Casimir inequalities for the spin-½ Heisenberg J₁–J₄ chain

Each site n ∈ ℤ has a spin Sₙ of length ½ (ħ = 1), and

H = Σₙ [2 Sₙ·Sₙ₊₁ + Sₙ·Sₙ₊₄].

Bound the ground-state energy per site, e, in exact rationals by adding angular momenta.

Bounds and percentage ranges are rounded outwards (lower ends down, upper ends up), but a fraction's decimal after ≈ is rounded to the nearest. The gap and percentages come from the printed bounds.

Averaged over n, let x = ⟨Sₙ·Sₙ₊₁⟩ and y = ⟨Sₙ·Sₙ₊₄⟩, so that e = 2x + y. A block here is two groups of spins, with one coupling inside each and one between them. The pairs in a group of total length A add up to [A(A + 1) − Σs(s + 1)]/2, and groups of lengths A ≥ B have a scalar product in [−B(A + 1), AB]. A block's lowest level is a linear inequality on the means, and a linear program combines these.

Single bonds give x ≥ −3/4 and y ≥ −3/4, so e ≥ −3/2 − 3/4 = −9/4 = −2.25.

Blocks of three spins:
- S₂·(S₁ + S₃) ≥ −½×(1 + 1), so x ≥ −1/2 (the last optimum had −3/4).
- S₁·(S₂ + S₅) ≥ −½×(1 + 1), so x + y ≥ −1 (was −3/2).
Then e = x + (x + y) ≥ −1/2 − 1 = −3/2 = −1.5. An optimal point is x = −1/2, y = −1/2.

Blocks of four spins:
- S₂·(S₁ + S₃ + S₆) ≥ −½×(3/2 + 1), so 2x + y ≥ −5/4 (was −3/2).
Then e = (2x + y) ≥ −5/4 = −1.25. An optimal point is x = −5/12, y = −5/12. Such blocks of five or six gain nothing in x and y alone.

Bring in the uncoupled p = ⟨Sₙ·Sₙ₊₂⟩, which must cancel in the end:
- S₅·(S₁ + S₄ + S₆ + S₉) ≥ −½×(2 + 1), so x + y ≥ −3/4 (was −5/6).
- (S₁ + S₂ + S₃)² ≥ 3/4 (spin ½ or more) puts its three pairs' sum at or above (3/4 − 3×3/4)/2, so 2x + p ≥ −3/4.
- With S₁ + S₅ of length 0 or 1, −2 S₃·(S₁ + S₅) + S₁·S₅ is at least 0 − 3/4 = −3/4 or −1 + 1/4 = −3/4, so y − 4p ≥ −3/4.
Then e = (6/7)(x + y) + (4/7)(2x + p) + (1/7)(y − 4p) ≥ −9/14 − 3/7 − 3/28 = −33/28 ≈ −1.1786. An optimal point is x = −3/7, y = −9/28, p = 3/28.

Bring in the uncoupled q = ⟨Sₙ·Sₙ₊₃⟩, r = ⟨Sₙ·Sₙ₊₅⟩ and t = ⟨Sₙ·Sₙ₊₈⟩, which must cancel in the end:
- With S₄ + S₅ of length 0 or 1, (S₄ + S₅)·(S₁ + S₃ + S₆ + S₈) + 3 S₄·S₅ is at least 0 − 9/4 = −9/4 or −3 + 3/4 = −9/4, so 5x + 2y + 2p + 2q ≥ −9/4.
- With S₁ + S₄ + S₆ + S₉ of length 0, 1 or 2, 4 S₅·(S₁ + S₄ + S₆ + S₉) + S₁·S₄ + S₁·S₆ + S₁·S₉ + S₄·S₆ + S₄·S₉ + S₆·S₉ is at least 0 − 3/2 = −3/2, −4 − 1/2 = −9/2 or −6 + 3/2 = −9/2, so 8x + 8y + p + 2q + 2r + t ≥ −9/2.
- With S₁ + S₂ of length 0 or 1, −2 S₄·(S₁ + S₂) + S₁·S₂ is at least 0 − 3/4 = −3/4 or −1 + 1/4 = −3/4, so x − 2p − 2q ≥ −3/4.
- With S₁ + S₄ of length 0 or 1, −2 S₉·(S₁ + S₄) + S₁·S₄ is at least 0 − 3/4 = −3/4 or −1 + 1/4 = −3/4, so q − 2r − 2t ≥ −3/4.
- S₁·S₆ ≤ ½×½, so r ≤ 1/4.
Then e = (15/94)(5x + 2y + 2p + 2q) + (4/47)(8x + 8y + p + 2q + 2r + t) + (6/47)(2x + p) + (25/94)(x − 2p − 2q) + (2/47)(q − 2r − 2t) − (4/47)r ≥ −135/376 − 18/47 − 9/94 − 75/376 − 3/94 − 1/47 = −205/188 ≈ −1.0904. An optimal point is x = −77/188, y = −51/188, p = 13/188, q = 19/188, r = 1/4, t = 33/188.

All two-group blocks of up to six among nine consecutive spins, with 8 unknowns, stay at −205/188. The uncoupled p, q, r and t were picked with hindsight, by trying subsets of the means in this program's certificate.

From above, take products of blocks in which two groups at full length are coupled to their least total spin. The projection theorem gives the moments, and a bond between blocks has their product. Periods of 1, 2, 3, 4 and 6 sites were searched.
- Single spins, repeated every two sites: point S₁ up and S₂ down. Then x = −1/4 and y = 1/4, so e ≤ −1/4 = −0.25.
- Pairs, repeated every two sites: couple S₁ with S₂ to a singlet, so that ⟨S₁·S₂⟩ = −3/4. Then x = (−3/4 + 0)/2 = −3/8 and y = 0, so e ≤ −3/4 = −0.75.
- Up to four spins: nothing lower was found.

Numerically, weighted clusters of 13 spins certify e ≥ −0.965 (2 s), and a matrix-product state of bond dimension 32 certifies e ≤ −0.926 (0.8 s). The gap between the rational bounds −205/188 and −3/4 is 0.340, about 37% of |e| ≈ 0.926. By the numerical bounds, the rational lower bound's own error is 36 to 49% of that gap.

The matrix-product state has x = −0.347, y = −0.232, p = 0.060, q = 0.068, r = 0.150 and t = 0.055 (uncertified). Its excess over −205/188 is the sum of each inequality's slack times its multiplier:

inequality | slack | multiplier | product
5x + 2y + 2p + 2q ≥ −9/4 | 0.307 | 15/94 | 0.049
8x + 8y + p + 2q + 2r + t ≥ −9/2 | 0.419 | 4/47 | 0.036
2x + p ≥ −3/4 | 0.116 | 6/47 | 0.015
x − 2p − 2q ≥ −3/4 | 0.147 | 25/94 | 0.039
q − 2r − 2t ≥ −3/4 | 0.408 | 2/47 | 0.017
r ≤ 1/4 | 0.100 | 4/47 | 0.009

These products, from the rounded means, add up to 0.165.

With coupling J on the y bonds, e = 2x + Jy. Keep to coupled pairs. Other blocks then matter too:
- S₅·(S₁ + S₉) ≥ −½×(1 + 1), so y ≥ −1/2.

J | optimal x, y | e ≥
0 to 2 | −1/2, −1/4 | −1 − (1/4)J
2 to 8 | −1/4, −1/2 | −1/2 − (1/2)J